A lower bound worked in full for H₃GeAlH₂, (4e, 4o)

The model geometry is Cs, with these bond lengths in Å: Al–Ge 2.48; Al–H1 1.59; Al–H2 1.59; Ge–H3, Ge–H4 1.54; Ge–H5 1.54. Angles: H5–Ge–Al 114°, H3–Ge–Al 111°, H1–Al–Ge 120°, H2–Al–Ge 121°. Dihedrals: H3–Ge–Al–H1 59°, H5–Ge–Al–H1 180°, H2–Al–Ge–H5 0°. H is the Coulomb Hamiltonian of 4 electrons in the 4 natural orbitals of a ¹A′ CASSCF/cc-pVDZ solution, with 23 inner orbitals (18 a′, 5 a″) kept full.

Orbitals (Cs labels; main atomic weights):
1 (a′): σ(Ge–H3, Ge–H4); H3/H4 1s 50%, Ge 4p 32%
2 (a″): σ(Ge–H3, Ge–H4); H3/H4 1s 56%, Ge 4p 43%
3 (a′): σ*(Ge–H3, Ge–H4); H3/H4 1s 45%, Ge 4s 26%
4 (a″): σ*(Ge–H3, Ge–H4); Ge 4p 51%, H3/H4 1s 41%

With E_pq = Σ_σ a†_pσ a_qσ, and leaving out the constant energy of the nuclei and inner orbitals, H = Σ h_pq E_pq + ½ Σ (pq|rs)(E_pq E_rs − δ_qr E_ps). The integrals below, rounded to whole millihartrees (mEh), define this finite model, whose lower bounds say nothing about the continuum. Those not related to them by permutation symmetry are zero.
h₁₁ = −1589, h₂₂ = −1509, h₃₃ = −992, h₄₄ = −885, h₁₃ = 14, h₂₄ = −87
(11|11) = 411, (22|22) = 399, (33|33) = 449, (44|44) = 390, (11|22) = 392, (11|33) = 417, (11|44) = 369, (22|33) = 404, (22|44) = 381, (33|44) = 394
(12|12) = 136, (13|13) = 77, (14|14) = 53, (23|23) = 80, (24|24) = 77, (34|34) = 125
(11|13) = −16, (11|24) = 51, (12|14) = 64, (12|23) = −84, (12|34) = −120, (13|22) = −42, (13|24) = −60, (13|33) = −36, (13|44) = −42, (14|23) = −63, (14|34) = −71, (22|24) = 50, (23|34) = 91, (24|33) = 71, (24|44) = 40

Enclose its lowest singlet energy E by a trial state and a certificate short enough to check.

Energy bounds are rounded outwards (lower ones down, upper ones up), and floors on eigenvalues and the certificate's constant are rounded down. Gaps come from the printed energies.

The determinant Φ with occupations |2200⟩ has E₀ = 2h₁₁ + 2h₂₂ + (11|11) + (22|22) + 4(11|22) − 2(12|12) = −4090. These orthogonal functions have its spin:
E₃₂²Φ/2, with coupling to Φ (23|23) = 80, lies −2h₂₂ + 2h₃₃ − (22|22) + (33|33) − 4(11|22) + 4(11|33) + 2(12|12) − 2(13|13) = 1302 above it
E₄₂²Φ/2, with coupling to Φ (24|24) = 77, lies −2h₂₂ + 2h₄₄ − (22|22) + (44|44) − 4(11|22) + 4(11|44) + 2(12|12) − 2(14|14) = 1313 above it
E₃₂E₄₁Φ, with squared norm 4 and coupling to Φ −2(13|24) + 4(14|23) = −132
E₃₁²Φ/2, with coupling to Φ (13|13) = 77
E₄₁²Φ/2, with coupling to Φ (14|14) = 53
On Φ and these, H − E₀ has the lower triangle [0; 80, 1302; 77, 125, 1313; −132, −12, 360, 5590; 77, 136, 0, 360, 1392; 53, 0, 136, −12, 125, 1461]. The coefficients 1, −0.05, −0.06, 0.03, −0.06, −0.03 give E ≤ −4090 − 18.2699/1.0142 ≤ −4108.01. Full CI, which is numerically exact, gives E ≤ −4118.763, so the correlation energy E₀ − E is 28.763 mEh.

On 4 electrons, H is a sum over pairs of K = (h + h′)/3 + v, where h and h′ act on the pair's two electrons and v is their repulsion. A singlet has on average 3 singlet and 3 triplet pairs. Each costs at least K's lowest eigenvalue for its spin (the D condition). The normalized pair 11 has 2×(−1589)/3 + 411 = −648.3, and 12 has (−1589 − 1509)/3 + 392 ± 136. Here are K's blocks, as rounded lower triangles, each with a floor on its eigenvalues that was proved by exact elimination.
Singlet 11, 13, 22, 24, 33, 44: [−648.3; −16.0, −366.3; 136.0, −118.8, −607.0; 90.5, −183.0, 29.7, −340.0; 77.0, −44.3, 80.0, 128.7, −212.3; 53.0, −100.4, 77.0, 15.6, 125.0, −200.0] ≥ −792.1
Singlet 12, 14, 23, 34: [−504.7; 86.0, −402.7; −121.3, −180.0, −349.7; −123.0, −108.3, 133.0, −106.7] ≥ −578.8
Triplet 12, 14, 23, 34: [−776.7; −42.0, −508.7; −46.7, −60.0, −509.7; 3.0, 33.7, 49.0, −356.7] ≥ −795.1
Triplet 13, 24: [−520.3; −57.0, −494.0] ≥ −565.7
So E ≥ −3×792.1 − 3×795.1 = −4761.6, a gap of 2235% of the correlation energy.

Holes give the Q condition. The full shell has the Fock elements F₁₁ = −1589 + 411 + 2×392 − 136 + 2×417 − 77 + 2×369 − 53 = 912, F₂₂ = −1509 + 399 + 2×392 − 136 + 2×404 − 80 + 2×381 − 77 = 951, F₃₃ = −992 + 449 + 2×417 − 77 + 2×404 − 80 + 2×394 − 125 = 1605, F₄₄ = −885 + 390 + 2×369 − 53 + 2×381 − 77 + 2×394 − 125 = 1538, F₁₃ = −51 and F₂₄ = 92, and the energy tr(h + F) = 31. Its 4 holes have −F for h and the same repulsion, and form 3 singlet and 3 triplet pairs.
Singlet 11, 13, 22, 24, 33, 44: [−197.0; 1.4, −345.0; 136.0, −118.8, −235.0; 90.5, −183.0, 27.3, −371.7; 77.0, −26.9, 80.0, 128.7, −621.0; 53.0, −100.4, 77.0, 13.2, 125.0, −635.3] ≥ −791.5
Singlet 12, 14, 23, 34: [−93.0; 84.3, −394.7; −109.0, −180.0, −368.0; −123.0, −96.0, 131.3, −528.7] ≥ −609.0
Triplet 12, 14, 23, 34: [−365.0; −43.7, −500.7; −59.0, −60.0, −528.0; 3.0, 46.0, 50.7, −778.7] ≥ −801.1
Triplet 13, 24: [−499.0; −57.0, −525.7] ≥ −570.9
So E ≥ 31 − 3×791.5 − 3×801.1 = −4746.8, a gap of 2183%.

Subtracting squares first does better. Let γ_pq = ⟨E_pq⟩ and Γ_pq,rs = Σ_στ ⟨a†_pσ a†_qτ a_sτ a_rσ⟩ = Γ_qp,sr = Γ_rs,pq in a real state, so that ⟨H⟩ = Σ h_pq γ_pq + ½ Σ (pr|qs) Γ_pq,rs. ‖B‖² is ⟨B†B⟩ summed over any spin components, P†_pq = a†_p↑a†_q↓ + a†_q↑a†_p↓ (one term if p = q), and σ_pq = a†_p σ a_q with Pauli's matrices.
s₁ = ‖P†₁₂ − 0.54P†₂₃ + 0.41P†₁₄ − 0.1P†₃₄‖² = 2.9394 − 1.1681γ₁₁ − 1.2916γ₂₂ − 0.3016γ₃₃ − 0.1781γ₄₄ + 1.162γ₁₃ − 0.928γ₂₄ + Γ₁₂,₁₂ + Γ₁₂,₂₁ + 0.1681Γ₁₄,₁₄ + 0.1681Γ₁₄,₄₁ + 0.2916Γ₂₃,₂₃ + 0.2916Γ₂₃,₃₂ + 0.01Γ₃₄,₃₄ + 0.01Γ₃₄,₄₃ + 0.82Γ₁₂,₁₄ − 1.08Γ₁₂,₂₃ − 1.08Γ₁₂,₃₂ − 0.2Γ₁₂,₃₄ + 0.82Γ₁₂,₄₁ − 0.2Γ₁₂,₄₃ − 0.4428Γ₁₄,₂₃ − 0.4428Γ₁₄,₃₂ − 0.082Γ₁₄,₃₄ − 0.082Γ₁₄,₄₃ + 0.108Γ₂₃,₃₄ + 0.108Γ₂₃,₄₃
s₂ = ‖P†₂₂ + 0.83P†₁₁ + 0.14P†₃₃ + 0.1P†₄₄‖² = 1.7185 − 0.6889γ₁₁ − γ₂₂ − 0.0196γ₃₃ − 0.01γ₄₄ + 0.34445Γ₁₁,₁₁ + 0.5Γ₂₂,₂₂ + 0.0098Γ₃₃,₃₃ + 0.005Γ₄₄,₄₄ + 0.83Γ₁₁,₂₂ + 0.1162Γ₁₁,₃₃ + 0.083Γ₁₁,₄₄ + 0.14Γ₂₂,₃₃ + 0.1Γ₂₂,₄₄ + 0.014Γ₃₃,₄₄
s₃ = ‖P†₁₃ − 0.8P†₂₂ − 0.72P†₂₄ − 0.05P†₄₄‖² = 3.6793 − γ₁₁ − 1.1584γ₂₂ − γ₃₃ − 0.5209γ₄₄ − 1.224γ₂₄ + Γ₁₃,₁₃ + Γ₁₃,₃₁ + 0.32Γ₂₂,₂₂ + 0.5184Γ₂₄,₂₄ + 0.5184Γ₂₄,₄₂ + 0.00125Γ₄₄,₄₄ − 1.6Γ₁₃,₂₂ − 1.44Γ₁₃,₂₄ − 1.44Γ₁₃,₄₂ − 0.1Γ₁₃,₄₄ + 1.152Γ₂₂,₂₄ + 0.04Γ₂₂,₄₄ + 0.072Γ₂₄,₄₄
s₄ = ‖P†₂₄ + 0.96P†₁₁ − 0.88P†₁₃ + 0.07P†₃₃‖² = 4.4753 − 1.696γ₁₁ − γ₂₂ − 0.7793γ₃₃ − γ₄₄ + 1.8128γ₁₃ + 0.4608Γ₁₁,₁₁ + 0.7744Γ₁₃,₁₃ + 0.7744Γ₁₃,₃₁ + Γ₂₄,₂₄ + Γ₂₄,₄₂ + 0.00245Γ₃₃,₃₃ − 1.6896Γ₁₁,₁₃ + 1.92Γ₁₁,₂₄ + 0.0672Γ₁₁,₃₃ − 1.76Γ₁₃,₂₄ − 0.1232Γ₁₃,₃₃ − 1.76Γ₁₃,₄₂ + 0.14Γ₂₄,₃₃
s₅ = ‖σ₁₃ − 0.93σ₂₄ + 0.12σ₄₂ − 0.12σ₃₁‖² = 0.0432γ₁₁ + 0.0432γ₂₂ + 3γ₃₃ + 2.5947γ₄₄ − 2.0288Γ₁₃,₁₃ − 1.0144Γ₁₃,₃₁ − 1.7586Γ₂₄,₂₄ − 0.8793Γ₂₄,₄₂ + 0.72Γ₁₁,₃₃ − 0.4632Γ₁₂,₃₄ − 0.9264Γ₁₂,₄₃ + 3.7776Γ₁₄,₂₃ + 1.8888Γ₁₄,₃₂ + 0.6696Γ₂₂,₄₄
s₆ = ‖σ₂₃ − 0.87σ₁₄ − 0.11σ₃₂ + 0.08σ₄₁‖² = 0.0192γ₁₁ + 0.0363γ₂₂ + 3γ₃₃ + 2.2707γ₄₄ − 1.5266Γ₁₄,₁₄ − 0.7633Γ₁₄,₄₁ − 2.0242Γ₂₃,₂₃ − 1.0121Γ₂₃,₃₂ + 0.4176Γ₁₁,₄₄ − 0.7028Γ₁₂,₃₄ − 0.3514Γ₁₂,₄₃ + 3.5152Γ₁₃,₂₄ + 1.7576Γ₁₃,₄₂ + 0.66Γ₂₂,₃₃
s₇ = ‖σ₁₁ + 0.79σ₂₂‖² = 3γ₁₁ + 1.8723γ₂₂ − 3Γ₁₁,₁₁ − 1.58Γ₁₂,₁₂ − 3.16Γ₁₂,₂₁ − 1.8723Γ₂₂,₂₂
s₈ = ‖P†₂₃ − 0.93P†₁₄ + 0.91P†₁₂ − 0.06P†₃₄‖² = 5.3932 − 1.693γ₁₁ − 1.8281γ₂₂ − 1.0036γ₃₃ − 0.8685γ₄₄ − 1.9316γ₁₃ + 1.8126γ₂₄ + 0.8281Γ₁₂,₁₂ + 0.8281Γ₁₂,₂₁ + 0.8649Γ₁₄,₁₄ + 0.8649Γ₁₄,₄₁ + Γ₂₃,₂₃ + Γ₂₃,₃₂ + 0.0036Γ₃₄,₃₄ + 0.0036Γ₃₄,₄₃ − 1.6926Γ₁₂,₁₄ + 1.82Γ₁₂,₂₃ + 1.82Γ₁₂,₃₂ − 0.1092Γ₁₂,₃₄ − 1.6926Γ₁₂,₄₁ − 0.1092Γ₁₂,₄₃ − 1.86Γ₁₄,₂₃ − 1.86Γ₁₄,₃₂ + 0.1116Γ₁₄,₃₄ + 0.1116Γ₁₄,₄₃ − 0.12Γ₂₃,₃₄ − 0.12Γ₂₃,₄₃

In ⟨H⟩ − 154s₁ − 162s₂ − 93s₃ − 60s₄ − 57.3s₅ − 60.4s₆ − 8.9s₇ − 5s₈, these coefficients change:
constant: −2.9394×154 − 1.7185×162 − 3.6793×93 − 4.4753×60 − 5.3932×5 ≥ −1368.73
γ₁₁: −1589 + 1.1681×154 + 0.6889×162 + 93 + 1.696×60 − 0.0432×57.3 − 0.0192×60.4 − 3×8.9 + 1.693×5 ≈ −1124.62
γ₂₂: −1509 + 1.2916×154 + 162 + 1.1584×93 + 60 − 0.0432×57.3 − 0.0363×60.4 − 1.8723×8.9 + 1.8281×5 ≈ −992.55
γ₃₃: −992 + 0.3016×154 + 0.0196×162 + 93 + 0.7793×60 − 3×57.3 − 3×60.4 + 1.0036×5 ≈ −1150.7
γ₄₄: −885 + 0.1781×154 + 0.01×162 + 0.5209×93 + 60 − 2.5947×57.3 − 2.2707×60.4 + 0.8685×5 ≈ −1028.99
γ₁₃: 28 − 1.162×154 − 1.8128×60 + 1.9316×5 ≈ −250.06
γ₂₄: −174 + 0.928×154 + 1.224×93 − 1.8126×5 ≈ 73.68
Γ₁₁,₁₁: 205.5 − 0.34445×162 − 0.4608×60 + 3×8.9 ≈ 148.75
Γ₁₂,₁₂: 392 − 154 + 1.58×8.9 − 0.8281×5 ≈ 247.92
Γ₁₂,₂₁: 136 − 154 + 3.16×8.9 − 0.8281×5 ≈ 5.98
Γ₁₃,₁₃: 417 − 93 − 0.7744×60 + 2.0288×57.3 ≈ 393.79
Γ₁₃,₃₁: 77 − 93 − 0.7744×60 + 1.0144×57.3 ≈ −4.34
Γ₁₄,₁₄: 369 − 0.1681×154 + 1.5266×60.4 − 0.8649×5 ≈ 430.99
Γ₁₄,₄₁: 53 − 0.1681×154 + 0.7633×60.4 − 0.8649×5 ≈ 68.89
Γ₂₂,₂₂: 199.5 − 0.5×162 − 0.32×93 + 1.8723×8.9 ≈ 105.4
Γ₂₃,₂₃: 404 − 0.2916×154 + 2.0242×60.4 − 5 ≈ 476.36
Γ₂₃,₃₂: 80 − 0.2916×154 + 1.0121×60.4 − 5 ≈ 91.22
Γ₂₄,₂₄: 381 − 0.5184×93 − 60 + 1.7586×57.3 ≈ 373.56
Γ₂₄,₄₂: 77 − 0.5184×93 − 60 + 0.8793×57.3 ≈ 19.17
Γ₃₃,₃₃: 224.5 − 0.0098×162 − 0.00245×60 ≈ 222.77
Γ₃₄,₃₄: 394 − 0.01×154 − 0.0036×5 ≈ 392.44
Γ₃₄,₄₃: 125 − 0.01×154 − 0.0036×5 ≈ 123.44
Γ₄₄,₄₄: 195 − 0.005×162 − 0.00125×93 ≈ 194.07
Γ₁₁,₁₃: −32 + 1.6896×60 ≈ 69.38
Γ₁₁,₂₂: 136 − 0.83×162 = 1.54
Γ₁₁,₂₄: 128 − 1.92×60 = 12.8
Γ₁₁,₃₃: 77 − 0.1162×162 − 0.0672×60 − 0.72×57.3 ≈ 12.89
Γ₁₁,₄₄: 53 − 0.083×162 − 0.4176×60.4 ≈ 14.33
Γ₁₂,₁₄: 102 − 0.82×154 + 1.6926×5 ≈ −15.82
Γ₁₂,₂₃: −168 + 1.08×154 − 1.82×5 = −10.78
Γ₁₂,₃₂: −84 + 1.08×154 − 1.82×5 = 73.22
Γ₁₂,₃₄: −120 + 0.2×154 + 0.4632×57.3 + 0.7028×60.4 + 0.1092×5 ≈ −19.66
Γ₁₂,₄₁: 128 − 0.82×154 + 1.6926×5 ≈ 10.18
Γ₁₂,₄₃: −126 + 0.2×154 + 0.9264×57.3 + 0.3514×60.4 + 0.1092×5 ≈ −20.35
Γ₁₃,₂₂: −168 + 1.6×93 = −19.2
Γ₁₃,₂₄: −240 + 1.44×93 + 1.76×60 − 3.5152×60.4 ≈ −212.8
Γ₁₃,₃₃: −72 + 0.1232×60 ≈ −64.61
Γ₁₃,₄₂: −126 + 1.44×93 + 1.76×60 − 1.7576×60.4 ≈ 7.36
Γ₁₃,₄₄: −142 + 0.1×93 = −132.7
Γ₁₄,₂₃: −240 + 0.4428×154 − 3.7776×57.3 + 1.86×5 ≈ −378.97
Γ₁₄,₃₂: −120 + 0.4428×154 − 1.8888×57.3 + 1.86×5 ≈ −150.74
Γ₁₄,₃₄: −84 + 0.082×154 − 0.1116×5 = −71.93
Γ₁₄,₄₃: −142 + 0.082×154 − 0.1116×5 = −129.93
Γ₂₂,₂₄: 100 − 1.152×93 ≈ −7.14
Γ₂₂,₃₃: 80 − 0.14×162 − 0.66×60.4 ≈ 17.46
Γ₂₂,₄₄: 77 − 0.1×162 − 0.04×93 − 0.6696×57.3 ≈ 18.71
Γ₂₃,₃₄: 182 − 0.108×154 + 0.12×5 ≈ 165.97
Γ₂₃,₄₃: 142 − 0.108×154 + 0.12×5 ≈ 125.97
Γ₂₄,₃₃: 182 − 0.14×60 = 173.6
Γ₂₄,₄₄: 80 − 0.072×93 ≈ 73.3
Γ₃₃,₄₄: 125 − 0.014×162 ≈ 122.73
Sharing each, unrounded, among its equal moments gives new integrals, and a new K.
Singlet 11, 13, 22, 24, 33, 44: [−452.25; −9.88, −368.99; 1.54, −13.58, −450.90; 9.05, −102.72, 12.32, −281.12; 12.89, −104.62, 17.46, 122.75, −321.60; 14.33, −93.83, 18.71, 69.20, 122.73, −297.85] ≥ −453.93
Singlet 12, 14, 23, 34: [−451.82; 9.46, −217.99; −10.46, −264.85, −146.84; −20.01, −142.61, 158.25, −210.68] ≥ −453.51
Triplet 12, 14, 23, 34: [−463.79; −0.72, −355.77; −0.32, −114.11, −329.29; 0.34, −12.68, 7.72, −457.57] ≥ −463.89
Triplet 13, 24: [−360.32; −110.08, −319.46] ≥ −451.85
So E ≥ −1368.73 − 3×453.93 − 3×463.89 = −4122.19, a gap of 12%, and with the short trial state −4122.19 ≤ E ≤ −4108.01.

What each square buys, with the weights optimized afresh each time:
square | E ≥ with those up to it | E ≥ with all but it
s₁ | −4430 | −4469
s₂ | −4228.8 | −4383
s₃ | −4192.1 | −4193.3
s₄ | −4150.5 | −4165.5
s₅ | −4141.6 | −4141.6
s₆ | −4133.1 | −4137.3
s₇ | −4123.7 | −4127.4
s₈ | −4121.0 | −4123.7

A semidefinite program over all squares of aa, a†a† and a†a (DQG) certifies −4119.116 (a gap of 1.2%, in 0.08 s). Adding T1 and T2′, the sums of two squares of cubic operators whose three-electron terms cancel, gives −4118.764 (exact but for rounding).